NO¹⁴⁺ at a bond length of 0.15: a lower bound from the local energy, built term by term

An electron moves around two fixed nuclei on the z axis: A, of charge 8, at z = −0.075, and B, of charge 7, at z = 0.075. Its distances are a from A and b from B. E is the ground-state energy. In atomic units, without the constant Coulomb energy between A and B,
  H = −∇²/2 + V, with V = −8/a − 7/b.
A large variational calculation gives E ≈ −78.6031 (computed), and the continuum starts at 0. The task is to prove a lower bound without a basis set.

The configurations are |a − b| ≤ 0.15 ≤ a + b. Let c = (a² + b² − 0.0225)/(2ab), the cosine of the angle between the directions to A and B. The lowest state is unique and has no nodes, so it is a function of a and b. With Δ = ∇²,
  |∇a|² = 1, |∇b|² = 1, ∇a·∇b = c, Δa = 2/a, Δb = 2/b.

The local energy of φ = exp(−S) is
  W = Hφ/φ = V + ΔS/2 − |∇S|²/2.
For any state ψ of this form, integration by parts gives ⟨ψ|H − W|ψ⟩ = ∫|∇ψ − ψ∇φ/φ|²/2 ≥ 0, so E ≥ inf W (Barta's inequality). Here S must be finite inside the region. It may have cusps, but no kink across a surface, which would add a delta function to W. W is concave in the coefficients of S, so optimizing them is a convex problem with one constraint for each configuration, and only a few constraints are active. Adding a multiple of f to S changes W at the rate Δf/2 − ∇S·∇f. It can raise the best bound by at most its coefficient times the sum of these rates, weighted by the active constraints' Lagrange multipliers. Limits are for ε → 0⁺. Where W diverges, the constraint is that its leading coefficient is not negative, and the rates are those of that coefficient. The rates use the printed coefficients. Multipliers and optimized values are only computed. The multipliers add up to 1, apart from those where W diverges, and negligible ones are left out. “Proved” means that W ≥ the bound, with its denominators cleared, was verified rigorously for all configurations by Bernstein subdivision. Proved bounds are rounded down, and the gaps and their percentages come from the bounds and E as printed.

Start with S = αa + βb, for which
  W = (α − 8)/a + (β − 7)/b − α²/2 − β²/2 − αβc.
With β = 7 and α = 8, E ≥ −113 is proved, which leaves a gap of 34 to the computed E.
At the optimum, the active constraints are:
  (1) a = 0.2, b = 0.35 (on the axis, on the side of A): W = −α²/2 − αβ − β²/2 + 5α + 20β/7 − 60, multiplier 1
  (2) a = 0.15 + ε, b = ε (at B): εW → β − 7, multiplier 12
  (3) a = ε, b = 0.15 + ε (at A): εW → α − 8, multiplier 10
Constraint (1) lies on a = b − 0.15, where
  W = (β − 7)/b − (α + β)²/2 + 20(α − 8)/(20b − 3).

Each new term comes from a scan of simple ones, with constants sized from the variational wave function. Every candidate in turn is added, with all the coefficients roughly optimized, and one is picked by how much of the gap it closes, with a penalty for a long Δf. The other candidates shown are sampled afterwards, favouring those that gain, but leaving out any that beat it or nearly tie. Pairs of the candidates shown are tried too, though some may be skipped. A pair is kept only if it looks clearly better than those tried that include the term picked and have no tiny coefficient. The search also tries dropping a term that it added earlier, or changing any constant in it. These tries are reported only when they are adopted.

Round 1. About 19 candidates are tried for a term γf, including these:
  f = (a − b)⁶, Δf = 12(a − b)⁵/a − 12(a − b)⁵/b + 60(1 − c)(a − b)⁴.
  f = (a − b)², Δf = 12 − 4a/b − 4b/a − 4c.
  f = ln(0.01 + a²), Δf = 6/(0.01 + a²) − 4a²/(0.01 + a²)².
  f = ln(0.2 + a), Δf = 2/(a(0.2 + a)) − 1/(0.2 + a)².
  f = ln(a² + b²), Δf = 12/(a² + b²) − 4a²/(a² + b²)² − 4b²/(a² + b²)² − 8abc/(a² + b²)².
  f = ln(0.02 + (a − b)²), Δf = 4(a − b)/(a(0.02 + (a − b)²)) − 4(a − b)/(b(0.02 + (a − b)²)) + 4(1 − c)/(0.02 + (a − b)²) + 8(a − b)²(c − 1)/(0.02 + (a − b)²)².
With all the coefficients optimized again:
  f | rates at (1), (2), (3) | weighted sum | best γ | bound
  (a − b)⁶ | −0.00098, −0.00046, −0.00046 | −0.011 | −4100 | −95
  (a − b)² | −0.64, −0.3, −0.3 | −7.2 | −6.9 | −81
  ln(0.01 + a²) | −92, 0, 0 | −92 | no gain (meaning under about 1% of what is left to gain)
  ln(0.2 + a) | −28, 0, 5 | 22 | no gain
  ln(a² + b²) | −88, 0, 0 | −88 | no gain
  ln(0.02 + (a − b)²) | −15, −7.1, −7.1 | −170 | −0.22 | −86
Keep (a − b)², so that S = αa + βb + γ(a − b)².
With γ = −6.9, β = 5.2 and α = 6.4, E ≥ −81 is proved, which leaves a gap of 2.4.
At the optimum, the active constraints are:
  (1) a = 0.091, b = 0.168 (on the side of A): multiplier 0.73
  (2) a = 0.191, b = 0.068 (on the side of B): multiplier 0.27

Round 2. About 18 candidates are tried for a term δf, including these:
  f = ln(0.01 + (a − b)²), Δf = 4(a − b)/(a(0.01 + (a − b)²)) − 4(a − b)/(b(0.01 + (a − b)²)) + 4(1 − c)/(0.01 + (a − b)²) + 8(a − b)²(c − 1)/(0.01 + (a − b)²)².
  f = ln(0.2 + a).
  f = ln(0.5 + b), Δf = 2/(b(0.5 + b)) − 1/(0.5 + b)².
  f = (a − b)⁶.
With all the coefficients optimized again:
  f | rates at (1), (2) | weighted sum | best δ | bound
  ln(0.01 + (a − b)²) | −14, −91 | −35 | −0.0058 | −80.76
  ln(0.2 + a) | −0.30, −15 | −4.3 | −0.27 | −80.16
  ln(0.5 + b) | −3.5, 6.3 | −0.85 | −0.65 | −80.44
  (a − b)⁶ | 0.00052, 0.00045 | 0.00050 | 69 | −80.89
Keep ln(0.2 + a), so that S = αa + βb + γ(a − b)² + δ ln(0.2 + a).
With δ = −0.26, γ = −7.3, β = 5.3 and α = 7.2, E ≥ −80.21 is proved, which leaves a gap of 1.6.
At the optimum, the active constraints are:
  (1) a = 0.21, b = 0.107 (on the side of B): multiplier 0.62
  (2) a = 0.06, b = 0.146 (on the side of A): multiplier 0.38

Round 3. About 16 candidates are tried for a term ηf, including these:
  f = ln(a² + b²).
  f = b²/(0.2 + b), Δf = 6/(0.2 + b) − 6b/(0.2 + b)² + 2b²/(0.2 + b)³.
  f = (a − b)⁶.
  f = ab, Δf = 2a/b + 2b/a + 2c. It makes ε²W → −2η² at a = 1/ε + 0.15, b = 1/ε, so η = 0.
  f = ln(0.02 + (a − b)²).
  f = ln(0.05 + b), Δf = 2/(b(0.05 + b)) − 1/(0.05 + b)².
With all the coefficients optimized again:
  f | rates at (1), (2) | weighted sum | best η | bound
  ln(a² + b²) | −66, 55 | −20 | −0.020 | −79.86
  b²/(0.2 + b) | 0.70, 2.1 | 1.2 | 0.58 | −79.45
  (a − b)⁶ | 0.00061, 0.0012 | 0.00083 | 140 | −80.06
  ln(0.02 + (a − b)²) | −22, −14 | −19 | −0.011 | −79.98
  ln(0.05 + b) | −28, −4.0 | −19 | −0.029 | −79.65
Keep b²/(0.2 + b), so that S = αa + βb + γ(a − b)² + δ ln(0.2 + a) + ηb²/(0.2 + b).
With η = 0.59, δ = −0.24, γ = −7.2, β = 4.84 and α = 7.17, E ≥ −79.47 is proved, which leaves a gap of 0.87.
At the optimum, the active constraints are:
  (1) a = 0.081, b = 0.157 (on the side of A): multiplier 0.64
  (2) a = 0.201, b = 0.092 (on the side of B): multiplier 0.28
  (3) a = 1/ε, b = 1/ε + 0.15 (far away, on the axis, on the side of A): W → −α²/2 − αβ − αη − β²/2 − βη − η²/2, multiplier 0.08
  (4) a = 0.15 + ε, b = ε (at B): εW → β − 0.3γ − 7, multiplier 0.99

Round 4. About 12 candidates are tried for a term ζf, including these:
  f = ln(a² + b²).
  f = ln(0.03 + a²), Δf = 6/(0.03 + a²) − 4a²/(0.03 + a²)².
  f = ab. It makes ε²W → −2ζ² at a = 1/ε + 0.15, b = 1/ε, so ζ = 0.
  f = (a − b)⁶.
With all the coefficients optimized again:
  f | rates at (1), (2), (3), (4) | weighted sum | best ζ | bound
  ln(a² + b²) | −2.9, −60, 0, 0 | −19 | −0.016 | −79.20
  ln(0.03 + a²) | 33, −30, 0, 0 | 13 | 0.016 | −79.33
  (a − b)⁶ | 0.00060, 0.00072, 0, −0.00046 | 0.00013 | no gain
Keep ln(a² + b²), so that S = αa + βb + γ(a − b)² + δ ln(0.2 + a) + ηb²/(0.2 + b) + ζ ln(a² + b²).
With ζ = −0.016, η = 0.6, δ = −0.165, γ = −6.9, β = 4.94 and α = 7.046, E ≥ −79.21 is proved, which leaves a gap of 0.61.
At the optimum, the active constraints are:
  (1) a = 0.089, b = 0.167 (on the side of A): multiplier 0.691
  (2) a = 0.188, b = 0.053 (on the side of B): multiplier 0.15
  (3) a = 1/ε, b = 1/ε + 0.15 (far away, on the axis, on the side of A): W → −α²/2 − αβ − αη − β²/2 − βη − η²/2, multiplier 0.1
  (4) a = 0.065, b = 0.085 (between A and B, on the side of A): multiplier 0.05
  (5) a = 0.17, b = 0.02 (on the axis, on the side of B): multiplier 0.009

Round 5. Try other constants in the term ln(0.2 + a), written as ln(k + a):
  k = 0.03: −79.40
  k = 0.1: −79.04
  k = 0.5: −79.55
  k = 1: −79.71
Keep k = 0.1, so that S = αa + βb + γ(a − b)² + δ ln(0.1 + a) + ηb²/(0.2 + b) + ζ ln(a² + b²).
With ζ = −0.015, η = 0.63, δ = −0.093, γ = −6.9, β = 4.94 and α = 6.904, E ≥ −79.06 is proved, which leaves a gap of 0.46.

So far, S = 6.904a + 4.94b − 6.9(a − b)² − 0.093 ln(0.1 + a) + 0.63b²/(0.2 + b) − 0.015 ln(a² + b²)
gives E ≥ −79.06. The gap is 1.3% of the first one, and 0.58% of the binding energy. Optimized, all the terms give −79.04, and leaving out one that was added earlier would give:
  without (a − b)²: −96.4
  without ln(0.1 + a): −79.90
  without b²/(0.2 + b): −79.78

The search went further. Those steps are left out, as each gained little or was not proved, but they did lead to a better bound. The best one proved is E ≥ −79.01, which leaves a gap of 0.41, and comes from
  S = 6.914a + 4.929b − 6.86(a − b)² − 0.099 ln(0.1 + a) + 0.62b²/(0.2 + b) − 0.013 ln(a² + b²) − 0.002 ln(0.01 + (a − b)²).